A particle in a convex hexagon

The vertices are A(0, 0), B(5, 0), C(7, 1), D(5, 4), E(4, 4) and F(0, 3). Bound the lowest eigenvalue λ of the continuum −∇² with hard walls.

Bounds are rounded outwards (lower ones down, upper ones up), and mean energies are rounded up. Gaps and errors come from the printed bounds.

Each side has a linear function d that vanishes on it, and a point's distance from it is d/|∇d|.

side | function | length | value at (3, 2) | length/distance
AB | d₁ = y | 5 | 2 | 5/2
BC | d₂ = 2y + 5 − x | √5 | 6 | 5/6
CD | d₃ = 23 − 3x − 2y | √13 | 10 | 13/10
DE | d₄ = 4 − y | 1 | 2 | 1/2
EF | d₅ = x + 12 − 4y | √17 | 7 | 17/7
FA | d₆ = x | 3 | 3 | 1

The area is S = 22, the perimeter P = 18.965, and the last column adds up to Q = 8.5619. As 14d₁ + d₃ + 3d₅ = 59, the inradius is R ≤ 59/(14 + √13 + 3√17) ≤ 1.969. With j = 2.4048255… the first zero of J₀, the classical inequalities for convex regions give:

name | inequality | bound
Hersch | λ ≥ (π/2R)² | 0.6364
Makai | λ ≥ (πP/4S)² | 0.4583
Faber–Krahn | λ ≥ πj²/S | 0.8258
Pólya–Szegő | λ ≤ j²Q/2S | 1.126
Pólya | λ ≤ (πP/2S)² | 1.834

Next, |∇ψ|² = (∂yψ)² + (∂xψ)². The longest chords in these directions are 4×(0, 1) (between E and (4, 0)) and 7×(1, 0) (between C and (0, 1)). On a chord t×v, the squared derivative along v costs at least π²/t², so λ ≥ π²(1/16 + 1/49) ≥ 0.8182.

Barta's bound is the infimum of −∇²φ/φ for a positive φ. With φ = d₁ d₃^0.8 d₅^0.8 d₆^0.8 that ratio is

2.08/d₃² + 2.72/d₅² + 0.16/d₆² + 3.2/(d₁d₃) + 6.4/(d₁d₅) − 6.4/(d₃d₅) + 3.84/(d₃d₆) − 1.28/(d₅d₆).

Exact Bernstein coefficients on 24 triangles show it to be at least 0.679. At (3.4, 2.1), where d = (2.1, 5.8, 8.6, 1.9, 7, 3.4), it is 0.6813. This bound is below Faber–Krahn's.

Crouzeix–Raviart elements prove λ₂ ≥ 1.81, so Temple's bound is mean − variance/(1.81 − mean). The trial states are d₁d₂d₃d₄d₅d₆ times a polynomial. The mean energy and variance below belong to the polynomial that is best for Temple, and Rayleigh's upper bound has its own.

degree | terms | mean | variance | Temple | Rayleigh | gap/Rayleigh | time
0 | 1 | 1.116 | 0.5692 | 0.295 | 1.116 | 74% | 7 ms
1 | 3 | 1.119 | 0.5196 | 0.367 | 1.066 | 66% | 9 ms
2 | 6 | 1.104 | 0.409 | 0.524 | 1.024 | 49% | 9 ms
4 | 15 | 1.237 | 0.2715 | 0.763 | 1.005 | 24% | 20 ms
6 | 28 | 1.2982 | 0.2161 | 0.8759 | 0.9992 | 12% | 30 ms
8 | 45 | 1.3163 | 0.19494 | 0.9214 | 0.9971 | 7.6% | 50 ms

Lehmann–Goerisch with 666 quintic finite-element functions gives 0.9953463 ≤ λ ≤ 0.9953472. Measured from the latter, Temple's error at degree 8 is about 42 times Rayleigh's. At E, with 166.0°, ψ grows as r^1.08, but these polynomials as r².